Charge transfer with four strictly correlated electrons on 7 sites of a square lattice

A finite lattice model has four electrons, at most one per site. The sites are A (1,0), B (1,1), C (0,2), D (1,2), E (2,2), F (1,3), G (2,3):

    A
    B
  C D E
    F G

The gate-screened pair energy 100(1/r − 1/√(r² + 16)) is rounded to w = 76, 47, 28, 23, 13, 12 at squared distances r² = 1, 2, 4, 5, 9, 10. For 0 ≤ x ≤ 0.6 the mean occupations are ρ = A 0.1 + x, B 0.85 − x, C 0.55, D 1 − x, E 0.7, F 0.4 + x, G 0.4. A plan is a mixture of configurations (lists of occupied sites) with these means, and V(x) is the least mean repulsion of any plan.

The pair energies are
   B  C  D  E  F  G
A 76 23 28 23 13 12
B    47 76 47 28 23
C       76 28 47 23
D          76 76 47
E             47 76
F                76

Lower bounds. For a potential u on the sites, let c be the least of repulsion minus summed u over the 35 configurations. Averaging over a plan gives V(x) ≥ c + Σ u_i ρ_i(x), a line of slope u_A + u_F − u_B − u_D. Each u below is optimal at the stated x, and a configuration that attains c is in brackets.
1. At x = 0, u = (0, 96, 77, 183, 130, 77, 72) has c = 254 − 390 = −136 (ACDE) and Σuρ = 457.55 − 202x, so V ≥ 321.55 − 202x.
2. At x = 0.6, u = (0, 63, 63, 145, 127, 117, 116) has c = 181 − 307 = −126 (ACEF) and Σuρ = 415.3 − 91x, so V ≥ 289.3 − 91x.
3. Lines 1 and 2 cross at x ≈ 0.29, where u = (0, 83, 64, 166, 117, 98, 97) has c = 209 − 327 = −118 (ACDG) and Σuρ = 431.65 − 151x, so V ≥ 313.65 − 151x.
4. Lines 1 and 3 cross at x ≈ 0.15, where u = (0, 87, 68, 174, 121, 77, 72) has c = 254 − 363 = −109 (ACDE) and Σuρ = 429.65 − 184x, so V ≥ 320.65 − 184x.
5. Lines 2 and 3 cross at x ≈ 0.41, where u = (0, 74, 64, 157, 117, 107, 106) has c = 209 − 327 = −118 (ACDG) and Σuρ = 422.2 − 124x, so V ≥ 304.2 − 124x.
6. Lines 3 and 4 cross at x ≈ 0.21, where u = (0, 87, 68, 174, 121, 102, 97) has c = 263 − 397 = −134 (ADEF) and Σuρ = 449.65 − 159x, so V ≥ 315.65 − 159x.
7. Lines 2 and 5 cross at x ≈ 0.45, where u = (0, 63, 64, 146, 117, 107, 106) has c = 209 − 316 = −107 (ACDG) and Σuρ = 401.85 − 102x, so V ≥ 294.85 − 102x.
8. Lines 2 and 7 cross at x ≈ 0.50, where u = (0, 63, 64, 146, 127, 117, 116) has c = 181 − 308 = −127 (ACEF) and Σuρ = 416.85 − 92x, so V ≥ 289.85 − 92x.

Upper bounds. At both ends, and wherever the highest line changes, a plan attains it:
x = 0: 0.4 BDEF + 0.3 BCDG + 0.1 ACDE + 0.1 BCDE + 0.05 BDEG + 0.05 CDEG costs 0.4·350 + 0.3·292 + 0.1·254 + 0.1·350 + 0.05·345 + 0.05·326 = 321.55.
Lines 1 and 4, x = 0.9/18 = 0.05: 0.4 BDEF + 0.3 BCDG + 0.15 ACDE + 0.05 BCEF + 0.05 BDEG + 0.05 CDEG costs 0.4·350 + 0.3·292 + 0.15·254 + 0.05·244 + 0.05·345 + 0.05·326 = 311.45.
Lines 4 and 6, x = 5/25 = 0.2: 0.3 ADEF + 0.3 BCDG + 0.2 BCEF + 0.1 BDEF + 0.05 BDEG + 0.05 CDEG costs 0.3·263 + 0.3·292 + 0.2·244 + 0.1·350 + 0.05·345 + 0.05·326 = 283.85.
Lines 6 and 3, x = 2/8 = 0.25: 0.35 ADEF + 0.25 BCDG + 0.25 BCEF + 0.05 BDEG + 0.05 BDFG + 0.05 CDEG costs 0.35·263 + 0.25·292 + 0.25·244 + 0.05·345 + 0.05·326 + 0.05·326 = 275.9.
Lines 3 and 5, x = 9.45/27 = 0.35: 0.35 BCEF + 0.25 ADEF + 0.15 ACDG + 0.15 BDFG + 0.05 ADEG + 0.05 CDEG costs 0.35·244 + 0.25·263 + 0.15·209 + 0.15·326 + 0.05·262 + 0.05·326 = 260.8.
Lines 5 and 7, x = 9.35/22 = 0.425: 0.425 BCEF + 0.225 ADFG + 0.175 ADEF + 0.075 ACDG + 0.05 ADEG + 0.05 CDEG costs 0.425·244 + 0.225·252 + 0.175·263 + 0.075·209 + 0.05·262 + 0.05·326 = 251.5.
Lines 7 and 8, x = 5/10 = 0.5: 0.35 BCEF + 0.3 ADFG + 0.15 ACEF + 0.1 ADEF + 0.05 ADEG + 0.05 CDEG costs 0.35·244 + 0.3·252 + 0.15·181 + 0.1·263 + 0.05·262 + 0.05·326 = 243.85.
Lines 8 and 2, x = 0.55: 0.3 ADFG + 0.3 BCEF + 0.2 ACEF + 0.1 ADEF + 0.05 ADEG + 0.05 CEFG costs 0.3·252 + 0.3·244 + 0.2·181 + 0.1·263 + 0.05·262 + 0.05·297 = 239.25.
x = 0.6: 0.3 ACEF + 0.3 ADFG + 0.2 BCEF + 0.1 ADEF + 0.05 BEFG + 0.05 CEFG costs 0.3·181 + 0.3·252 + 0.2·244 + 0.1·263 + 0.05·297 + 0.05·297 = 234.7.
Mixing neighbouring plans attains it in between, so V is exact throughout. Its greatest sag below its end-to-end chord is 10.09, and relative to that the largest gap was 69% with 2 lines, 19% with 3, 15% with 4, 5.8% with 5 or 6 and 0.45% with 7.

At a kink two potentials are optimal, so their difference stops a combination of counts n from fluctuating:
x | slope | in every optimal plan
0.05 | −202 → −184 | n(AFG) = 1
0.2 | −184 → −159 | n(FG) = 1
0.25 | −159 → −151 | n(AG) − n(D) = 0
0.35 | −151 → −124 | n(FG) − n(BD) = 0
0.425 | −124 → −102 | n(BD) = 1
0.5 | −102 → −92 | n(EFG) = 2
0.55 | −92 → −91 | n(CD) = 1
For any bias b between −151 and −124, V(x) − bx is least at x = 0.35.